Partition function of an Ising ferromagnet on a 2×5 patch of the triangular lattice

Spins σ = ±1 on sites a to j have H = −ΣJσσ′ over 17 bonds.
J = 1: ab, af, ag, bc, bg, bh, cd, ch, ci, de, di, dj, ej, fg, gh, hi, ij
Bound ln Z at kT = 2.

Bounds are rounded outwards (lower ones down, upper ones up), and the gaps between them come from the printed numbers.

As a trial state, keep only the tree ag, bg, bh, ch, ci, di, dj, ej, fg. Correlations multiply along it, with t = tanh(1/2) = 0.4621, so the other bonds' J⟨σσ⟩ are: ab via g, t²; af via g, t²; bc via h, t²; cd via i, t²; de via j, t²; gh via b, t²; hi via c, t²; ij via d, t². Gibbs–Bogoliubov adds (8t²)/T to 10 ln 2 + 9 ln cosh(1/2), so ln Z ≥ 8.866. Retuning the tree's correlations gives 9.850, with ch moving most, to 0.88.

If a random tree contains each bond with probability ρ, then H is the mean of tree models with couplings J/ρ, and convexity bounds ln Z from above. With the two trees
af, bc, bg, cd, de, fg, gh, hi, ij
ab, ag, bh, ch, ci, di, dj, ej, fg
equally likely, ln Z ≤ 10 ln 2 + 8 ln cosh(1) + ln cosh(1/2) ≤ 10.522. Over all 2,584 spanning trees, ρ is the effective resistance: 17/38 on ch; about 0.45 on bh, ci, bg, di; 305/646 on ag, dj; about 0.55 on bc, hi; 179/323 on cd, gh; about 0.56 on ab, ij; about 0.62 on af, de, ej, fg. The unrounded values give 10.490.

Any n sites can hold Σρ ≤ n − 1, and within that limit the best ρ evens out |J|/ρ. The densest part is the whole graph, with Σ|J| = 17 for nine tree bonds. So ln Z ≤ 10 ln 2 + 9 ln cosh(17/18) ≤ 10.461, whatever the signs.

Splitting Z by the relative signs of some spins merges them into one, which feels the sum of their fields. Each line bounds one branch's ln Z with its own best ρ, after any constant ΣJσσ′/T among the merged spins.
c = h: field 2b + d + g + 2i; 1/2 + 9 ln 2 + 8 ln cosh(1) ≤ 10.2086
c = −h: field d − g; −1/2 + 9 ln 2 + 6 ln cosh(5/6) + 2 ln cosh(1/2) ≤ 7.8578
c = h = a: field 3b + d + f + 2g + 2i; 1/2 + 8 ln 2 + 2 ln cosh(3/2) + 5 ln cosh(1) ≤ 9.925
c = h = −a: field b + d − f + 2i; 1/2 + 8 ln 2 + 4 ln cosh(1) + 3 ln cosh(2/3) ≤ 8.403
c = −h = a: field b + d + f; −1/2 + 8 ln 2 + 3 ln cosh(5/6) + 3 ln cosh(2/3) + ln cosh(1/2) ≤ 6.728
c = −h = −a: field −b + d − f − 2g; −1/2 + 8 ln 2 + 3 ln cosh(1) + 3 ln cosh(5/6) + ln cosh(1/2) ≤ 7.407
c = h = a = j: field 3b + 2d + e + f + 2g + 3i; 1/2 + 7 ln 2 + 4 ln cosh(3/2) + 2 ln cosh(1) ≤ 9.642
c = h = a = −j: field 3b − e + f + 2g + i; 1/2 + 7 ln 2 + 2 ln cosh(3/2) + ln cosh(1) + 3 ln cosh(2/3) ≤ 8.120
c = h = −a = j: field b + 2d + e − f + 3i; 1/2 + 7 ln 2 + 2 ln cosh(3/2) + ln cosh(1) + 3 ln cosh(2/3) ≤ 8.120
c = h = −a = −j: field b − e − f + i; 1/2 + 7 ln 2 + 6 ln cosh(2/3) ≤ 6.597
c = −h = a = j: field b + 2d + e + f + i; −1/2 + 7 ln 2 + 3 ln cosh(1) + 3 ln cosh(2/3) ≤ 6.276
c = −h = a = −j: field b − e + f − i; −1/2 + 7 ln 2 + 6 ln cosh(2/3) ≤ 5.597
c = −h = −a = j: field −b + 2d + e − f − 2g + i; −1/2 + 7 ln 2 + 6 ln cosh(1) ≤ 6.955
c = −h = −a = −j: field −b − e − f − 2g − i; −1/2 + 7 ln 2 + 3 ln cosh(1) + 3 ln cosh(2/3) ≤ 6.276
The table sums Z over these branches and those of further splits, giving each its own retuned tree for the lower bound. The spins are picked greedily for the upper bound, in an untimed search. Gaps are relative to ln Z − 10 ln 2, which by enumeration is 3.066.
spins merged | ln Z ≥ | ln Z ≤ | gap | time
ch | 9.885 | 10.300 | 14% | 0.08 s
cha | 9.912 | 10.218 | 10% | 0.1 s
chaj | 9.939 | 10.136 | 6.4% | 0.2 s
chajd | 9.967 | 10.067 | 3.3% | 0.4 s
chajdg | 9.996 | 9.997 | 0.033% | 0.05 s

Of eight rings of 3 bonds, none is frustrated; of seven rings of 4 bonds, none is frustrated. Enumeration gives the levels −17 (×2), −13 (×4), −11 (×18), −9 (×18), … and ln Z = 9.997. Bethe's choice ρ = 1 gives 8.973, which the bounds already show to be too low. At other temperatures, without branching, ln Z is bounded as follows.
T | tree ≥ | exact | reweighted ≤
8 | 7.02 | 7.08 | 7.19
4 | 7.41 | 7.60 | 7.90
1 | 17.74 | 17.75 | 17.90
1/2 | 34.69 | 34.69 | 34.70